Counting the levels of NaHe¹²⁺ under −8 at R = 1

An electron in ℝ³ has H = −½Δ − 11/r_A − 2/r_B in atomic units, with A and B fixed 1 apart. How many states, not counting spin, lie below E = −8?

Intervals for energies are rounded outwards (lower ends down, upper ends up). The percentage comes from the printed numbers.

The united atom, of charge 13, has n < 13/4 there, or 1 + 4 + 9 = 14 states. The classical phase space holds 10.2. None of this is a proof.

With ξ = r_A+r_B, η = r_B−r_A and axial angular momentum ±m, 2r_Ar_B(H + 8) splits into
X = −∂(ξ²−1)∂ + m²/(ξ²−1) + 4(ξ²−1) − 13ξ and Y = −∂(1−η²)∂ + m²/(1−η²) + 4(1−η²) − 9η.
Its positive prefactor keeps the number of negative directions, so each pair of eigenvalues with αᵢ + βⱼ < 0 is one level under −8, whose united-atom name has l = j+m and n = i+l+1. On Laguerre and Legendre series X and Y are diagonal plus squares. Dropping all squares gives αᵢ ≥ 4(2i+m+1) − m²/4 − 20.3125 and βⱼ ≥ l(l+1) − 9. Keeping the squares among the first N and L coefficients raises these floors, and setting the other coefficients to zero gives ceilings. That brackets the number of levels at each m:
N | L | m=0 | m=1 | m=2 | m≥3 | states | time
0 | 0 | 0–13 | 0–8 | 0–3 | 0–1 | 0–37 | 1 ms
2 | 3 | 4–9 | 2–3 | 1 | 0 | 10–17 | 10 ms
3 | 5 | 5 | 3 | 1 | 0 | 13 | 10 ms

Here are the eigenvalues, each certified to a unit in its last place, and the last β with which each α has a negative sum. All of them grow with m, so the first empty m ends the list.
m = 0: α = −12.1, −5.5, 4.3, …; β = −3.9, 4.9, 9.8, 14.8, …. −12.1 pairs up to 9.8 (1sσ to 3dσ); −5.5 pairs up to 4.9 (2sσ, 3pσ).
m = 1: α = −10.19, −1.47, 9.82, …; β = 1.41, 8.88, 14.84, …. −10.19 pairs up to 8.88 (2pπ, 3dπ); −1.47 pairs up to 1.41 (3pπ).
m = 2: α = −7.9, 2.5, …; β = 7.3, 14.7, …. −7.9 pairs up to 7.3 (3dδ).
m = 3: α = −5.4, …; β = 14.3, …. No sum is negative.
That makes exactly 5 + 2×(3 + 1) = 13 states.

Compared with the united atom, 3sσ has risen above −8. The last level in is 3pπ, in [−8.031, −8.030], and the first out is 3sσ, in [−7.817, −7.816]. Phase space was 22% too low.

At R = 2, X's last terms become 16(ξ²−1) − 26ξ, and Y's 16(1−η²) − 18η.
m = 0: α = −20.6, −6.7, 11.1, …; β = −8.8, 7.8, 19.4, 22.7, …. −20.6 pairs up to 19.4 (1sσ to 3dσ); −6.7 pairs up to −8.8 (2sσ).
m = 1: α = −14.9, 1.3, …; β = 0.5, 15.2, …. −14.9 pairs up to 0.5 (2pπ).
m = 2: α = −8.8, …; β = 10.0, …. No sum is negative.
That makes exactly 4 + 2×(1) = 6 states. From R = 1, the list loses 3dδ, 3dπ, 3pπ and 3pσ.

At R = 4, X's last terms become 64(ξ²−1) − 52ξ, and Y's 64(1−η²) − 36η.
m = 0: α = −38.4, −8.8, 24.9, …; β = −18.8, 13.8, 42.0, …. −38.4 pairs up to 13.8 (1sσ, 2pσ); −8.8 pairs up to −18.8 (2sσ).
m = 1: α = −24.7, 7.1, …; β = −1.5, 29.1, …. −24.7 pairs up to −1.5 (2pπ).
m = 2: α = −10.8, …; β = 15.8, …. No sum is negative.
That makes exactly 3 + 2×(1) = 5 states. From R = 1, the list loses 3dδ, 3dπ, 3dσ, 3pπ and 3pσ.